Onsager's lower bound for Hs³⁷⁺

The hassium ion Hs³⁷⁺ has 71 electrons and a fixed nucleus, with H = Σᵢ(−½∇ᵢ² − 108/rᵢ) + W (continuum, nonrelativistic, atomic units), where W sums 1/rᵢⱼ over 2485 pairs. Bound its lowest energy E by replacing W with a one-electron potential.

Bounds are rounded outwards (lower ones down, upper ones up). Gaps and percentages come from the printed numbers.

The Hartree–Fock determinant [Xe] 4f¹⁴ 5d³ ⁴F gives E ≤ −36906. Its repulsion, 10428, is a spherical Hartree energy of 10939 less X = 511 for exchange and self-interaction. Dropping W leaves hydrogenic shells with 2, 8, 18, 32 and 11 electrons, so E ≥ −108²(2/2 + 8/8 + 18/18 + 32/32 + 11/50) ≥ −49223.

Smear each electron into a unit cloud ∝ exp(−|x − xᵢ|²/s²). By Newton's theorem two clouds repel by at most 1/rᵢⱼ, and the 71 clouds minus any screening charge σ have positive Coulomb energy, a square that we drop. If σ is a sum of Gaussians with charges q and radii a,

W ≥ Σᵢu(rᵢ) − D,  u(r) = Σq erf(r/√(a² + s²))/r − 1/(√(2π)s),  D = ΣΣqq′/√(π(a² + a′²)).

The electrons are now independent, so E is at least the sum of the 71 lowest levels of −½∇² − 108/r + u, less D. One Gaussian, with q = 60, a = 0.15 and s = 0.041, makes u = 60 erf(r/√0.024181)/r − 1/(0.041√(2π)) and D = 60²/(0.15√(2π)) ≤ 9574.62. Sturm counts bound the levels from below, per electron: 1s² −5407.89, 2s² −1052.77, 2p⁶ −1047.13, 3s² −309.33, 3p⁶ −300.33, 3d¹⁰ −280.64, 4s² −131.85, 4p⁶ −125.99, 4d¹⁰ −113.34, 4f¹⁴ −91.38, 5s² −78.47, 5p⁶ −75.73, 5d³ −70.13, so E ≥ −28685.21 − 9574.62 ≥ −38260.

Mean radii run from 0.014 to 0.56, so let each electron take, at each r, the allowed s that makes u largest. Each row refits the parameters (the first four rows start from the later ones), and its gap is measured from −36906.

Gaussians in σ | total charge | allowed widths | E ≥ | gap | gap/X | seconds
1 | 60 | 0.041 | −38260 | 1354 | 2.65 | 0.6
5 | 71.28 | 0.034 | −37835 | 929 | 1.82 | 0.5
4 | 71.2 | 0.02, 0.062 | −37550 | 644 | 1.26 | 0.7
5 | 71.1 | 0.016, 0.035, 0.081 | −37476 | 570 | 1.12 | 0.9
1 | 58.6 | all | −38022 | 1116 | 2.18 | 0.4
2 | 67.9 | all | −37457 | 551 | 1.08 | 0.5
3 | 69.5 | all | −37409 | 503 | 0.984 | 1
4 | 70.7 | all | −37401 | 495 | 0.969 | 2
5 | 70.8 | all | −37400 | 494 | 0.967 | 2

Of the first row's gap, more Gaussians alone remove 31%, free widths alone 18%, and both 64%.

With the single width 0.034, (q, a) = (0.88, 0.032), (4.3, 0.043), (13.6, 0.081), (33.6, 0.2), (18.9, 0.43) gives D ≤ 10410.61 and, per electron, the lower bounds 1s² −5328.41, 2s² −1007.39, 2p⁶ −993.23, 3s² −302.66, 3p⁶ −291.55, 3d¹⁰ −266.66, 4s² −119.49, 4p⁶ −113.61, 4d¹⁰ −101.42, 4f¹⁴ −83.66, 5s² −64.23, 5p⁶ −61.50, 5d³ −56.12, so E ≥ −27424.10 − 10410.61 ≥ −37835.

The last row's (q, a) = (1.6, 0.013), (4.9, 0.035), (14, 0.084), (33.2, 0.21), (17.1, 0.43) gives D ≤ 10745.37 (the unrounded sum of self-energies near 78.6, 274, 931, 2094, 271 and cross terms near 237, 297, 285, 71.8, 851, 862, 219, 2319, 617, 1339). At a few radii, with one term for each Gaussian and the smeared electron's self-energy last, adding the terms as rounded:

r | best s | u(r) | screened charge 108 − ru
0.01 | 0.0098 | 98 + 148 + 186 + 178 + 45 − 41 = 614 | 101.9
0.02 | 0.013 | 70 + 135 + 182 + 178 + 45 − 31 = 579 | 96.4
0.05 | 0.021 | 31.9 + 89.8 + 164.0 + 174.2 + 44.6 − 19.0 = 485.5 | 83.7
0.1 | 0.034 | 16.0 + 48.8 + 123.4 + 163.9 + 43.9 − 11.7 = 384.3 | 69.6
0.2 | 0.058 | 8.0 + 24.5 + 69.6 + 133.8 + 41.5 − 6.9 = 270.5 | 53.9
0.5 | 0.15 | 3.20 + 9.80 + 28.00 + 65.99 + 30.08 − 2.66 = 134.41 | 40.8
1 | 0.38 | 1.60 + 4.90 + 14.00 + 33.16 + 16.87 − 1.05 = 69.48 | 38.5

Its lowest levels, beside those of the bare nucleus:

subshell | electrons | −108²/2n² | level ≥ | running sum
1s | 2 | −5832 | −5231.95 | −10463.90
2s | 2 | −1458 | −982.51 | −12428.92
2p | 6 | −1458 | −959.13 | −18183.70
3s | 2 | −648 | −297.20 | −18778.10
3p | 6 | −648 | −284.97 | −20487.92
3d | 10 | −648 | −261.60 | −23103.92
4s | 2 | −365 | −114.22 | −23332.36
4p | 6 | −365 | −108.14 | −23981.20
4d | 10 | −365 | −96.58 | −24947.00
4f | 14 | −365 | −80.41 | −26072.74
5s | 2 | −233 | −56.61 | −26185.96
5p | 6 | −233 | −53.76 | −26508.52
5d | 3 | −233 | −48.47 | −26653.93

So E ≥ −26653.93 − 10745.37 ≥ −37400, and the gap of 494 is 1.3% of the upper bound's size and 4.7% of the repulsion. Deleting each Gaussian in turn, without refitting, costs 74, 325, 1185, 2413 and 286.

Evaluating each step in the determinant splits the gap (uncertified):

source | first row | last row
smearing | 585 | 215
square: clouds about their spherical mean | 363 | 274
square: that mean minus σ | 350 | 1
the rest: orbital relaxation, mesh and rounding | 56 | 4

The hole energy, u minus the potential of σ, stands in for exchange. Per electron:

orbital | ⟨r⟩ | s there | exchange | hole energy | ratio
1s | 0.014 | 0.011 | −38.2 | −58.7 | 1.5
2s | 0.058 | 0.023 | −16.2 | −28.1 | 1.7
2p | 0.049 | 0.021 | −16.2 | −31.1 | 1.9
3s | 0.14 | 0.044 | −8.54 | −15.4 | 1.8
3p | 0.13 | 0.041 | −8.42 | −16.2 | 1.9
3d | 0.12 | 0.039 | −8.28 | −17.2 | 2.1
4s | 0.29 | 0.080 | −4.71 | −8.57 | 1.8
4p | 0.29 | 0.080 | −4.55 | −8.76 | 1.9
4d | 0.28 | 0.077 | −4.28 | −8.91 | 2.1
4f | 0.26 | 0.072 | −3.93 | −9.05 | 2.3
5s | 0.54 | 0.17 | −2.08 | −4.36 | 2.1
5p | 0.55 | 0.17 | −1.86 | −4.35 | 2.3
5d | 0.56 | 0.18 | −1.80 | −4.25 | 2.4

Summed over the determinant's electrons, hole energies overshoot exchange by 41, 113, 150, 151 and 27 in shells n = 1, 2, 3, 4 and 5. The gap is 11 times the 5d orbital's binding energy, 47.0, far too coarse for ionization energies.